18 spin-polarized electrons on Haldane's sphere at 2l = 40 with softened Coulomb repulsion in the n = 1 level

N = 18 spin-polarized electrons share the 41 orbitals of one Landau level on a sphere, a finite shell with l = 20. That is one flux quantum below the value 2l = (5/2) N − 4 of Jain's ν = 2/5 state. With n_m the number of pairs of angular momentum 2l − m (m odd), and Haldane's pseudopotentials V_m as coefficients,
H = 0.3776 n₁ + 0.3002 n₃ + 0.2431 n₅ + 0.2095 n₇ + 0.1877 n₉ + 0.1724 n₁₁ + 0.1609 n₁₃ + 0.1521 n₁₅ + 0.1451 n₁₇ + 0.1395 n₁₉ + 0.1349 n₂₁ + 0.1311 n₂₃ + 0.128 n₂₅ + 0.1254 n₂₇ + 0.1233 n₂₉ + 0.1216 n₃₁ + 0.1203 n₃₃ + 0.1194 n₃₅ + 0.1187 n₃₇ + 0.1183 n₃₉.
These are the rounded values for 1/√(r² + 1) (in units of e²/εℓ) in the n = 1 Landau level, with r the chord in magnetic lengths ℓ and radius √19. There is no neutralizing background. Bound the ground-state energy E.

Bounds are rounded outwards (lower ones down, upper ones up), and the certificate's constant down. Gaps come from the printed numbers, and the shares of the excess are rounded to sum to 100%.

The 20 numbers n_m ≥ 0 sum to 153. Spread evenly over the pair states they give 30.174, the mean energy of all 2.0×10¹¹ states. The occupations 11000000001111111110000000000001111111000 of the L_z orbitals give E ≤ 29.142. An unrestricted determinant (0.7 s) gives E ≤ 29.075. Gaps to the best upper bound are given as shares of the 1.099 gained below that mean.

Minimizing ⟨H⟩ over mean n_m, under conditions that every state obeys, bounds E from below. The rank-k density multipole has the square G_k = 18 + 2 Σ R_k(m) n_m ≥ 0, where the 6j symbol in R_k(m) = 41(−1)^m{20 20 40−m; 20 20 k} makes it a polynomial in x = (40 − m)(41 − m)/840 − 1: R₁ = x, R₂ = (840 x² + x − 280)/559.
With G₁ alone, the minimum 25.151 has n₁₁ = 882/19 and n₁₃ ≈ 106.58, where R₁ ≈ 0.036, −0.100 and G₁ = 0. Dually, with rounded multipliers, every V_m ≥ 0.1693 + 0.0847 R₁, and Σ R_k n_m ≥ −9, so E ≥ 153·0.1693 − 9·0.0847 ≥ 25.140.
With G₁ and G₂ alone, the minimum 27.175 has n₇ ≈ 48.71, n₉ ≈ 66.76 and n₃₉ ≈ 37.52, where R₂ ≈ −0.331, −0.451, 0.993 and G₁ = G₂ = 0. Dually, again with rounded multipliers, every V_m ≥ 0.1864 + 0.1090 R₁ + 0.0409 R₂, so E ≥ 153·0.1864 − 9·0.1499 ≥ 27.170.
With G₁, …, G₃ alone, the minimum 28.336 has n₅ ≈ 59.97, n₇ ≈ 18.98, n₂₁ ≈ 19.54 and n₂₃ ≈ 54.51, where R₃ ≈ −0.439, −0.413, 0.413, 0.314 and G₁ = G₂ = G₃ = 0.
With G₁, …, G₄ alone, the minimum 28.678 has n₁ ≈ 5.01, n₅ ≈ 60.10, n₁₇ ≈ 43.05, n₁₉ ≈ 29.48 and n₃₉ ≈ 15.36, where R₄ ≈ 0, −0.300, −0.001, −0.202, 0.976 and G₁ = G₂ = G₃ = G₄ = 0.
Each row gives the bound, and the multipole that its minimum violates most, both from unrounded n_m.
conditions | E ≥ | gap | worst multipole | time
G_k, k ≤ 1 | 25.151 | 357% | G₂ = −132 | <1 ms
G_k, k ≤ 2 | 27.175 | 173% | G₃ = −131 | 1 ms
G_k, k ≤ 3 | 28.336 | 67% | G₄ = −78 | 2 ms
G_k, k ≤ 4 | 28.678 | 36% | G₁₁ = −46 | 3 ms
G_k, k ≤ 5 | 28.724 | 32% | G₈ = −55 | 4 ms
G_k, k ≤ 6 | 28.724 | 32% | G₈ = −55 | 4 ms
G_k, k ≤ 8 | 28.725 | 32% | G₉ = −33 | 6 ms
G_k, k ≤ 10 | 28.730 | 31% | G₁₇ = −23 | 9 ms
G_k, k ≤ 12 | 28.730 | 31% | G₁₉ = −17 | 10 ms
G_k, k ≤ 16 | 28.730 | 31% | G₁₉ = −17 | 20 ms
G_k, k ≤ 20 | 28.731 | 31% | G₂₁ = −10 | 30 ms
G_k, k ≤ 28 | 28.731 | 31% | G₃₄ = −4.2 | 0.1 s
G_k, k ≤ 40 | 28.731 | 31% | all ≥ 0 | 0.2 s
Onsager's choice, subtracting the potential's own multipole expansion, gives 28.639 (gap 40%).

A rounded certificate for the full linear program subtracts
0.0688 G₁ + 0.039 G₂ + 0.0178 G₃ + 0.0058 G₄ + 0.0009 G₅ + 0.0003 G₇ + 0.0006 G₈ + 0.0006 G₉ + 0.0002 G₁₀ + 0.0002 G₁₇ + 0.0003 G₁₈ + 0.0003 G₁₉ + 0.0002 G₂₀ + 0.0001 G₃₄
from H, leaving the constant −2.431800 and pair energies ≥ 0.203613. So E ≥ 153·0.203613 − 2.431800 ≥ 28.720. The best trial state's excess of 0.355 over that sits, by unrounded values, in G₂ (25%), G₃ (20%), G₁ (16%), G₄ (11%), n₃ (9%) and G₅ (7%), with the other 12% in smaller terms. The unrounded certificate, which isn't printed, proves the stronger 28.731.

For cubic O, O†O + OO† has no three-body part, so it constrains the n_m too. Its positivity for O = a†a†a† (T1: 55 blocks up to 7×7, 0.2 s) gives 28.785 (gap 26%). Adding O = a†a†a (T2: 59 blocks up to 20×20, 0.7 s) gives 28.862 (gap 19%). In all, 28.862 ≤ E ≤ 29.075, with the lower bound from the run with T2, whose own certificate isn't printed.

The mean n_m for m ≤ 19 at each optimum, and the structure factor from all the unrounded n_m (uncertified):
m | x | spread evenly | linear program | + T1, T2 | best trial
1 | 0.86 | 14.74 | 8.65 | 7.66 | 10.42
3 | 0.67 | 13.99 | 0 | 10.69 | 10.23
5 | 0.50 | 13.25 | 38.04 | 21.67 | 15.29
7 | 0.34 | 12.50 | 16.79 | 15.08 | 16.44
9 | 0.18 | 11.75 | 6.43 | 10.97 | 14.71
11 | 0.04 | 11.01 | 3.28 | 9.10 | 10.98
13 | −0.10 | 10.26 | 4.00 | 8.48 | 8.70
15 | −0.23 | 9.52 | 4.77 | 9.03 | 7.73
17 | −0.34 | 8.77 | 11.90 | 9.81 | 7.41
19 | −0.45 | 8.02 | 23.19 | 9.73 | 7.69
G_k/18 for k = 1, …, 12, linear program: 0, 0, 0, 0, 0, 4.51, 0, 0, 0, 0, 0.22, 2.08.
+ T1, T2: 0.00, 0.01, 0.06, 0.23, 0.90, 1.65, 0.90, 0.64, 0.56, 0.59, 0.74, 0.92.
Best trial: 0.05, 0.13, 0.22, 0.35, 1.53, 0.80, 0.52, 0.60, 0.62, 0.72, 0.72, 0.73.

Adding ⟨H⟩ ≤ 29.076 (just above the upper bound) and extremizing each quantity proves that every ground state has 2.90 ≤ ⟨n₁⟩ ≤ 14.82, 3.52 ≤ ⟨n₃⟩ ≤ 26.67, 0.79 ≤ ⟨G₅⟩ ≤ 44.15 and G₁ ≤ 3.11. As L(L + 1) = 420 G₁, its angular momentum is L ≤ 35, out of a possible 207.